Which solvable potential comes closest to a sum of two powers in two dimensions?

In the continuum in two dimensions, H = −∇² + V(r) (ħ = 1, mass ½), with V(r) = r^(2/3) − 15/r^(2/3). With n radial nodes, bound the levels (n = 0, m = 0), (n = 1, m = 0), (n = 0, |m| = 2) and (n = 2, m = 0) by pointwise comparison with solvable potentials. Errors, in brackets, are relative to the kinetic energy.

Bounds are rounded outwards (lower ones down, upper ones up). Errors and the gap come from the printed numbers.

Let U be V plus the centrifugal term. If U − W ≥ c everywhere, min–max puts each level above c plus W's level, and U − W ≤ c puts it below. Each c is proved in interval arithmetic, for rounded parameters. Only some of the forms tried are listed. On each side the last is the best, leaving aside any that barely improves on a simpler one. Errors are measured from the middle of the node count's interval.

For n = 0, m = 0, U = r^(2/3) − 15/r^(2/3) − 0.25/r², and a validated node count gives −37.72 < E < −37.71, with a kinetic energy near 19.2.
- The Coulomb form, W = s(s − 1)/r² − b/r, has the level −b²/(2n + 2s)². With s = 0.5 and b = 4.75: W = −0.25/r² − 4.75/r and U − W ≥ −21.94, tightest at r ≈ 0.11. Adding −(4.75/1)² ≈ −22.563 gives E ≥ −44.6 (36%).
- From below, the search found no gain from moving s away from 0.5 in the Coulomb form.
- The trigonometric Rosen–Morse form, W = s(s − 1)α²/sin²(αr) − bα cot(αr), has the level −b²/(2n + 2s)² + α²(n + s)² inside a wall at π/α. With α = 0.99, s = 1 and b = 8.3: W = −8.217 cot(0.99r) and U − W ≤ −8.81, tightest at r ≈ 0.20. Adding 0.99² − (8.3/2)² ≈ −16.24 gives E ≤ −25.0 (66%).
The gap is 102%. This is how far the two best curves lie from U:
r | 0.026 | 0.079 | 0.18 | 0.35 | 0.59
probability inside r | 2% | 15% | 48% | 84% | 98%
Coulomb, below | 33.8 | 0.8 | 1.6 | 5.8 | 9.4
trigonometric Rosen–Morse, above | 212.7 | 7.7 | 0.02 | 0.2 | 0.1

For n = 1, m = 0, U = r^(2/3) − 15/r^(2/3) − 0.25/r², and a validated node count gives −11.425 < E < −11.424, with a kinetic energy near 6.67.
- Coulomb, with s = 0.5 and b = 8.36: W = −0.25/r² − 8.36/r and U − W ≥ −6.476, tightest at r ≈ 0.54. Adding −(8.36/3)² ≈ −7.766 gives E ≥ −14.25 (42%).
- Trigonometric Rosen–Morse, with α = 0.79, s = 1 and b = 8.5: W = −6.715 cot(0.79r) and U − W ≤ −7.489, tightest at r ≈ 0.16 and 1.3. Adding 1.58² − (8.5/4)² ≈ −2.019 gives E ≤ −9.50 (29%).

For n = 0, |m| = 2, U = r^(2/3) − 15/r^(2/3) + 3.75/r², and a validated node count gives −7.4576 < E < −7.4575, with a kinetic energy near 4.91.
- Coulomb, with s = 2.5 and b = 11.2: W = 3.75/r² − 11.2/r and U − W ≥ −2.83, tightest at r ≈ 1.1. Adding −(11.2/5)² ≈ −5.018 gives E ≥ −7.85 (8.0%).
- The Pöschl–Teller form, W = α²s(s − 1)/sinh²(αr) − α²b(b + 1) sech²(αr), has the level −α²(b − s − 2n)² if b > s + 2n. With α = 0.79, s = 1.89 and b = 3.71: W = 1.04979861/sinh²(0.79r) − 10.90558581 sech²(0.79r) and U − W ≥ −5.546, tightest at r ≈ 0.66 and 1.6. Adding −(0.79·1.82)² ≈ −2.067 gives E ≥ −7.62 (3.3%).
- The oscillator form, W = s(s − 1)/r² + b²r², has the level b(4n + 2s + 1). With s = 2.5 and b = 1.45: W = 3.75/r² + 2.1025r² and U − W ≤ −14.847, tightest at r ≈ 1.4. Adding 1.45·6 ≈ 8.700 gives E ≤ −6.14 (27%).
- Trigonometric Rosen–Morse, with α = 0.45, s = 2.77 and b = 12.1: W = 0.99283725/sin²(0.45r) − 5.445 cot(0.45r) and U − W ≤ −4.2069, tightest at r ≈ 1.7. Adding 1.2465² − (12.1/5.54)² ≈ −3.2166 gives E ≤ −7.423 (0.70%).

For n = 2, m = 0, U = r^(2/3) − 15/r^(2/3) − 0.25/r², and a validated node count gives −5.833 < E < −5.832, with a kinetic energy near 4.46.
- Coulomb, with s = 0.5 and b = 11.2: W = −0.25/r² − 11.2/r and U − W ≥ −2.83, tightest at r ≈ 1.1. Adding −(11.2/5)² ≈ −5.018 gives E ≥ −7.85 (45%).
- Trigonometric Rosen–Morse, with α = 0.55, s = 1 and b = 8.8: W = −4.84 cot(0.55r) and U − W ≤ −5.378, tightest at r ≈ 0.14 and 2.4. Adding 1.65² − (8.8/6)² ≈ 0.571 gives E ≤ −4.80 (23%).

By these comparisons, the step from (n = 1, m = 0) up to (n = 0, |m| = 2) is between 1.8 and 6.9, which proves their order.